Stark shift of 2-isoxazoline at 120 kV/cm

Treat 2-isoxazoline (SMILES C1=NOCC1) as a rigid rotor with principal axes a, b and c, ignoring nuclear spin and any torsion or inversion (whose tunnelling can average away a component of a real dipole). Its calculated dipole (B3LYP/def2-SVPD) is 3.17 D along the a axis, 1.9 D along the b axis and 0.08 D along the c axis. With no angular momentum about the field, a state is a function of the field's direction n = (x, y, z) in the frame (a, b, c). In GHz, with its rounded rotational constants, a coupling of 0.5034 per D·kV/cm and L = −i n×∇ on the unit sphere,

H = 8.31 L_x² + 8.081 L_y² + 4.337 L_z² − 191x − 115y − 5z.

Bound its lowest eigenvalue E, and how well 120 kV/cm orients the dipole. All claims are about this model, not about experiment.

Bounds, including derived ones and any figure marked "at least", are rounded outwards (lower ones down, upper ones up), and the field term's minimum is rounded down. Gaps and percentages come from the printed bounds.

The field term alone gives E ≥ −223.005. To use the kinetic energy, take Barta's bound E ≥ min Hψ/ψ with ψ = exp(k·n). The linear part of this local energy is (12.418k_x − 191)x + (12.647k_y − 115)y + (16.391k_z − 5)z, and the rest is −8.31(n×k)_x² − 8.081(n×k)_y² − 4.337(n×k)_z². Cancelling the linear part, with k ≈ (15.4, 9.09, 0.305), proves E ≥ −2600, worse than before. The better choice k = (3, 1.8, 0.074) has

Hψ/ψ ≈ −153.746x − 92.235y − 3.787z − 14.096x² + 46.84xy + 3.588xz − 39.079y² + 2.214yz − 99.653z².

Add 99.71(x² + y² + z² − 1), which is zero, and complete the squares:

85.61(x + 0.2736y + 0.02095z − 0.8979)² + 54.22(y + 0.01136z − 0.4627)² + 0.01201(z + 0.1974)² − 180.343.

Done in exact fractions, this gives E ≥ −180.35.

From above, k = (3.6, 2.2, 0.09) has |⟨n⟩| = coth 2|k| − 1/(2|k|) = 0.8815157, with |k| = 4.219964, and energy (0.8815157/4.219964)(6.209·3.6² + 6.3235·2.2² + 8.1955·0.09² − 191·3.6 − 115·2.2 − 5·0.09). Hence E ≤ −173.36.

For a convergent ladder, keep the spherical harmonics up to J, and within the rest replace the field term by its minimum, about −223.005. That lowers H and leaves only shell J + 1 coupled; higher shells lie above 4.337(J + 2)(J + 3) − 223.005. At J = 0 the coupled levels solve E = −191²/[3(−210.6 − E)] − 115²/[3(−210.4 − E)] − 5²/[3(−206.6 − E)], and the bound is the least of all these.

J | lower | Ritz (upper) | gap/|E| | time
0 | −272 | 0 | 157% | 4 ms
1 | −253 | −122 | 75% | 6 ms
2 | −224 | −159 | 37% | 5 ms
3 | −193 | −170 | 13% | 7 ms
4 | −175.6 | −173.2 | 1.4% | 7 ms
5 | −173.89 | −173.71 | 0.10% | 8 ms
6 | −173.789 | −173.777 | 0.0069% | 10 ms
7 | −173.78308 | −173.78257 | 0.00029% | 20 ms
8 | −173.78288 | −173.78285 | 1.7×10⁻⁵% | 20 ms
9 | −173.78287 | −173.78286 | 5.8×10⁻⁶% | 30 ms

So the exponentials miss E by 3.8% from below and 0.24% from above, and the ladder passes them at J = 4 and J = 5. Second-order perturbation theory, −(191²/12.418 + 115²/12.647 + 5²/16.391)/3 = −1328, is too low by at least 1100. Harmonic libration about the field, with quanta 43.99 and 60.26, gives half their sum less 223.005, or −170.9, too high by at least 2.8. Taken alone, the dipole along a gives [−145.77, −145.76], the dipole along b gives [−80.320, −80.319] and the dipole along c gives [−0.49740, −0.49739]; their sum is too low by at least 52.

E is concave in the field, and its slope against the relative field is −√(191² + 115² + 5²)⟨cos⟩, for the angle between dipole and field. At 118.8 and 121.2 kV/cm it is at least −171.8147 and −175.7525, against at most −173.7828 midway. So (−171.8147 + 173.7828)/0.01 ≤ √(191² + 115² + 5²)⟨cos⟩ ≤ (−173.7828 + 175.7525)/0.01, and for 2-isoxazoline ⟨cos⟩ lies in [0.88253, 0.88326]. The last Ritz state has ⟨n⟩ = (0.757, 0.454, 0.018), uncertified, for a dipole along (0.856, 0.516, 0.022). The next eigenvalue of this H, 12.418 above E without a field, lies in [−126.8118, −126.8117] by the last row's matrices, which is 46.9710 to 46.9712 above it.

Gaps and ratios use the printed bounds unless stated. Intermediate decimals and uncertified values are each rounded from full precision. The comparisons with E use the table's best bounds, which are tighter than the worked exponentials'.